BeB⁸⁺ at a bond length of 0.6, 2sσ state: a lower bound for an excited state, by cutting at its nodes

An electron moves around two fixed nuclei on the z axis: A, of charge 5, at z = −0.3, and B, of charge 4, at z = 0.3. The boron nucleus is A, not B. The electron's distances are a from A and b from B. In atomic units, without the constant Coulomb energy between A and B,
  H = −∇²/2 + V, with V = −5/a − 4/b.
Use the prolate spheroidal coordinates λ = 5(a + b)/3 and μ = 5(a − b)/3, and let p = λ² − μ², so that λ ≥ 1, −1 ≤ μ ≤ 1 and V = 10μ/(3p) − 30λ/p. The eigenfunctions with angular momentum 0 about the axis can be taken to be a function of λ times a function of μ. E is the energy of the one with one node in λ and no nodes in μ, named here by its united-atom limit. Numerically, E ≈ −6.75539 (computed). The task is to prove E ≥ −6.77 without a basis set.

On functions of λ and μ, 0.18p(H + 6.77) acts as the sum of
  L = −(λ² − 1)∂²/∂λ² − 2λ∂/∂λ + 1.2186λ² − 5.4λ and
  M = −(1 − μ²)∂²/∂μ² + 2μ∂/∂μ + 0.6μ − 1.2186μ².
Let F be L's eigenvalue with one node, and G be M's with no nodes. If −6.77 is replaced by a higher energy, F + G falls, because p > 0, and it vanishes at E. So the claim is that F + G ≥ 0. Numerically F ≈ 0.5206 and G ≈ −0.5054, so the two lower bounds can afford to lose 0.0152 between them.

To bound an eigenvalue with n nodes, cut the range at any n points. Vanishing there is n conditions, so by the min–max principle the eigenvalue is at least the lowest of the pieces' own lowest eigenvalues, for functions that vanish at the cuts. Nothing is lost if the cuts are at the true nodes. By Barta's inequality, a piece's lowest eigenvalue is at least the infimum of w = Lφ/φ, or Mφ/φ, for any smooth φ that is positive inside it. Take φ to be exp(−S) times a factor that vanishes at the cuts, with separate coefficients in S on each piece. Each round works on one variable, and first tries moving its cuts, if any are free to move. If there are none, or that wins back too little of the loss, it adds a term instead. The terms to try are drawn at random from a short list, with some constants sized from the computed mean of λ on its outermost piece. They are judged by the total over the pieces, since moving the cuts can share out a gain. Optimized values are only computed. The losses come from the printed numbers, as does the final percentage, which is rounded up.

A hydrogen-like 2s orbital with this energy has its radial node at r ≈ 0.272. At that distance from the axis in the midplane, λ = √(1 + 100r²/9), so first cut at λ = 1.3. With only λ in S, some piece has no bound (computed), so include ln(λ) too.
On 1 ≤ λ ≤ 1.3, with φ = (1.3 − λ) exp(−αλ − β ln(λ)),
  w = −β(λ² − 1)/λ² + 2β + (2α − 5.4)λ + 1.2186λ² − 2β(λ² − 1)/(λ(1.3 − λ)) − 2α(λ² − 1)/(1.3 − λ) + 2λ/(1.3 − λ) − (β/λ + α)²(λ² − 1).
The best choice is α ≈ 2.06 and β ≈ −0.270, for which inf w ≈ 6.1.
On λ ≥ 1.3, with φ = (λ − 1.3) exp(−αλ − β ln(λ)),
  w = −β(λ² − 1)/λ² + 2β + (2α − 5.4)λ + 1.2186λ² + 2β(λ² − 1)/(λ(λ − 1.3)) + 2α(λ² − 1)/(λ − 1.3) − 2λ/(λ − 1.3) − (β/λ + α)²(λ² − 1).
The best choice is α ≈ 0.457 and β ≈ 1.86, for which inf w ≈ −3.1.

μ needs no cut.
On −1 ≤ μ ≤ 1, with φ = exp(−αμ),
  w = −α²(1 − μ²) + (0.6 − 2α)μ − 1.2186μ².
The best choice is α ≈ 0.300, for which inf w ≈ −1.22.

Round 1. The bounds lose 3.6 on F and 0.71 on G, so work on F. The lowest piece is λ ≥ 1.3. A piece's level rises as it shrinks, so adjust the cut numerically, towards equal bounds. Rounded, the new cut is at λ = 1.6766, and inf w on the pieces is 0.4976 and 0.4978.

Round 2. The bounds lose 0.023 on F and 0.71 on G, so work on G. The best S is about 0.3μ, for which w is −1.00, −0.37, −0.09, −0.27 and −0.81 at μ = −0.9, −0.5, 0, 0.4 and 0.8. Try another term in S:
  term | inf w
  μ³ | −1.219
  μ⁴ | −0.786
  1/(2 + μ) | −0.828
  ln(2 − μ) | −0.611
  ln(1 + μ²) | −0.662
Keep ln(2 − μ), so that S = αμ + β ln(2 − μ).

Round 3. The bounds lose 0.023 on F and 0.11 on G, so work on G. The best S is about 1.17μ + 1.7 ln(2 − μ), for which w is −0.58, −0.50, −0.53, −0.61 and −0.35 at μ = −0.9, −0.5, 0, 0.4 and 0.8. Try another term in S:
  term | inf w
  μ⁶ | −0.597
  1/(2 + μ) | −0.566
  μ⁴ | −0.595
Keep 1/(2 + μ), so that S = αμ + β ln(2 − μ) + γ/(2 + μ).

Round 4. The bounds lose 0.023 on F and 0.061 on G, so work on G. The best S is about 0.9272μ + 1.27 ln(2 − μ) − 0.18/(2 + μ), for which w is −0.536, −0.525, −0.476, −0.548 and −0.454 at μ = −0.9, −0.5, 0, 0.4 and 0.8. Try another term in S:
  term | inf w
  μ⁶ | −0.5284
  μ² | −0.5169
  μ⁴ | −0.5146
  ln(1 + μ²) | −0.5195
Keep μ⁴, so that S = αμ + β ln(2 − μ) + γ/(2 + μ) + δμ⁴.

Round 5. The bounds lose 0.023 on F and 0.0092 on G, so work on F. An attempt to move the cut gains little. The piece whose bound is furthest below its own computed level is λ ≥ 1.6766, where the best S is about 1.06775λ − 0.238 ln(λ), for which w is 0.591, 0.559, 0.498, 1.025 and 5.613 at λ = 1.8, 2.3, 3.5, 6.3 and 11.9. Try another term in S:
  term | inf w on each piece
  ln(1 + λ) | 0.5008, 0.5394
  1/(5 + λ) | 0.5006, 0.5387
  1/λ | 0.5007, 0.5377
  ln(5 + λ) | 0.5005, 0.5210
  λ³ | 0.5001, 0.4978
On the unbounded piece, λ² or λ³ would send w to −∞, so neither is ever used there, and the last entry in such a row is just the old bound.
Keep ln(1 + λ), which has the highest total, so that S = αλ + β ln(λ) + γ ln(1 + λ).

Round 6. The bounds lose 0.020 on F and 0.0092 on G, so work on F. The lowest piece is 1 ≤ λ ≤ 1.6766. A piece's level rises as it shrinks, so adjust the cut numerically, towards equal bounds. Rounded, the new cut is at λ = 1.67382, and inf w on the pieces is 0.5199 and 0.5199.

The bounds are now about 0.5199 and −0.5146, whose sum is safely positive. So it is enough to prove F ≥ 0.517 and G ≥ −0.517. On each piece, try subsets of the terms, and keep the fewest that leave room for rounding. Round their coefficients one at a time, optimizing the rest again. With these rounded coefficients, each piece's inequality is one for a polynomial on an interval, and is proved by Bernstein subdivision:
  1 ≤ λ ≤ 1.67382: φ = (1.67382 − λ) exp(−S) with S = 1.116λ − 0.5 ln(1 + λ) gives w ≥ 0.517
  λ ≥ 1.67382: φ = (λ − 1.67382) exp(−S) with S = 1.1035λ − 0.029 ln(λ) − 0.42 ln(1 + λ) gives w ≥ 0.517
  −1 ≤ μ ≤ 1: φ = exp(−S) with S = 0.827μ + 1.13 ln(2 − μ) − 0.4/(2 + μ) + 0.04μ⁴ gives w ≥ −0.517
Hence F + G ≥ 0, and E ≥ −6.77, which is within 0.22% of the computed E.